Grand potential of free fermions on the square lattice with two types of bond at T = 1

The infinite square lattice has sites A and B in each cell (r₁,r₂). With a bare letter meaning cell 0, the bonds of type 1 are the translates of A–A(0,1), A–B and A–B(−1,0); those of type 2 are the translates of B–B(0,1). Spinless fermions hop with the one-particle matrix h, whose elements are −2 on type 1 and −1 on type 2, at zero chemical potential. With Boltzmann's constant 1, bound W = −T ln 2 − Ω, where Ω is the grand potential per site.

Bounds are rounded outwards (lower ones down, upper ones up), and the gaps between them come from the printed numbers. The factor by which the site weights grow is rounded up to a multiple of 1/2.

Over h's eigenvalues ε, Ω = ⟨ε⟩/2 − T⟨ln 2cosh(ε/2T)⟩. So W is the mean of g(x) = ln cosh((1/2)√x) over the spectrum of x = h². As a sum of T ln(1 + x/ν²) over Matsubara frequencies ν, g has derivatives of alternating sign. The absolute entries of h map the site weights (4, 3) to (28, 22), at most 15/2 times as much, so x ≤ 225/4.

Summing the squares in a row of hᵏ gives the diagonal of h²ᵏ.
At A, h²: 4×2² = 16; h⁴: 16² + 4×6² + 4×4² = 464; h⁶: 2×64² + 2×52² + 4×20² + 4×14² + 4×8² = 16240; h⁸: 464² + 4×234² + 4×200² + 4×68² + 4×48² + 4×30² + 4×16² = 626656.
At B, h²: 2×2² + 2×1² = 10; h⁴: 10² + 4×6² + 2×4² + 2×1² = 278; h⁶: 2×52² + 2×35² + 4×16² + 4×14² + 2×8² + 2×1² = 9796; h⁸: 278² + 4×234² + 2×152² + 2×92² + 4×48² + 4×44² + 4×30² + 2×16² + 2×1² = 380518.

For k = 0, 1, …, the moments mₖ = ⟨xᵏ⟩ begin 1, 13, 371, 13018, 503587, 20635598, 878093390, 38366516180. The means of (225/4 − x)xᵏ begin 173/4, 1441/4, 31403/4, 457351/2, 30764683/4, 565317995/2.

A Gauss, Radau or Lobatto rule replaces the spectrum by a few weighted nodes with the same moments up to order K, fixing none, one or both ends of x's range as nodes. The others are the roots of a polynomial that is orthogonal under the weight which vanishes at those ends. The rule integrates a Hermite interpolant of g, whose remainder has one sign, so rules with a node at 0 give lower bounds and the others upper bounds.
K = 1: Lobatto gives (173/225) g(0) + (52/225) g(225/4), so W ≥ 0.706.
   Gauss gives g(13), so W ≤ 1.137.
K = 2: Radau gives (202/371) g(0) + (169/371) g(371/13), so W ≥ 0.903.
   Radau gives 0.9025 g(1441/173) + 0.09746 g(225/4) ≈ 0.726 + 0.298, so W ≤ 1.024.
K = 3: Lobatto gives 0.475006 g(0) + 0.479748 g(21.793) + 0.0452460 g(225/4) ≈ 0 + 0.792 + 0.138, so W ≥ 0.930.
   Gauss, from the roots of 202x² − 8195x + 31593, gives 0.7281 g(4.314) + 0.27194 g(36.255) ≈ 0.3374 + 0.6309, so W ≤ 0.969.
K = 4: Radau, from the roots of 31593x² − 1716953x + 17362453, gives 0.3895 g(0) + 0.43582 g(13.432) + 0.17466 g(40.914) ≈ 0 + 0.5076 + 0.4378, so W ≥ 0.945.
   Radau, from the roots of x² − 33.666x + 98.902, gives 0.6635 g(3.252) + 0.3129 g(30.41) + 0.02355 g(225/4) ≈ 0.240 + 0.647 + 0.072, so W ≤ 0.959.

Gaps are relative to the last row's midpoint, W ≈ 0.951, and some odd K are skipped.
K | W ≥ | W ≤ | gap/W
5 | 0.9483 | 0.9532 | 0.52%
6 | 0.9503 | 0.9522 | 0.20%
7 | 0.95080 | 0.95148 | 0.072%
8 | 0.95109 | 0.95134 | 0.026%
10 | 0.951187 | 0.951225 | 0.0040%
12 | 0.9512012 | 0.9512070 | 0.00061%
14 | 0.95120329 | 0.95120420 | 9.6×10⁻⁵%
These rules and 20 exact moments took 0.1 s. The high-temperature series begins 13/8 − 371/192 + 6509/1440 − 1222997/92160 ≈ −9.058, with growing terms. At K = 8, knowing only x ≤ 225/2 gives W ≤ 0.95141, and having no ceiling W ≤ 0.95148, which multiply the gap by 1.3 and 1.6.

Now reverse the hopping's sign on the A–A(0,1) and A–B(−1,0) bonds.
At A, h²: 4×2² = 16; h⁴: 16² + 4×4² + 4×2² = 336; h⁶: 2×48² + 2×36² + 4×12² + 4×8² + 4×6² = 8176.
At B, h²: 2×2² + 2×1² = 10; h⁴: 10² + 2×4² + 4×2² + 2×1² = 150; h⁶: 2×36² + 2×8² + 4×6² + 2×3² + 2×1² = 2884.
The moments become 1, 13, 243, 5530, 142627, 3990798, …, first differing at m₂. With the same K for both models, it takes K = 2 to prove that this lowers Ω, by W ≥ 1.030 against the old bound, W ≤ 1.024.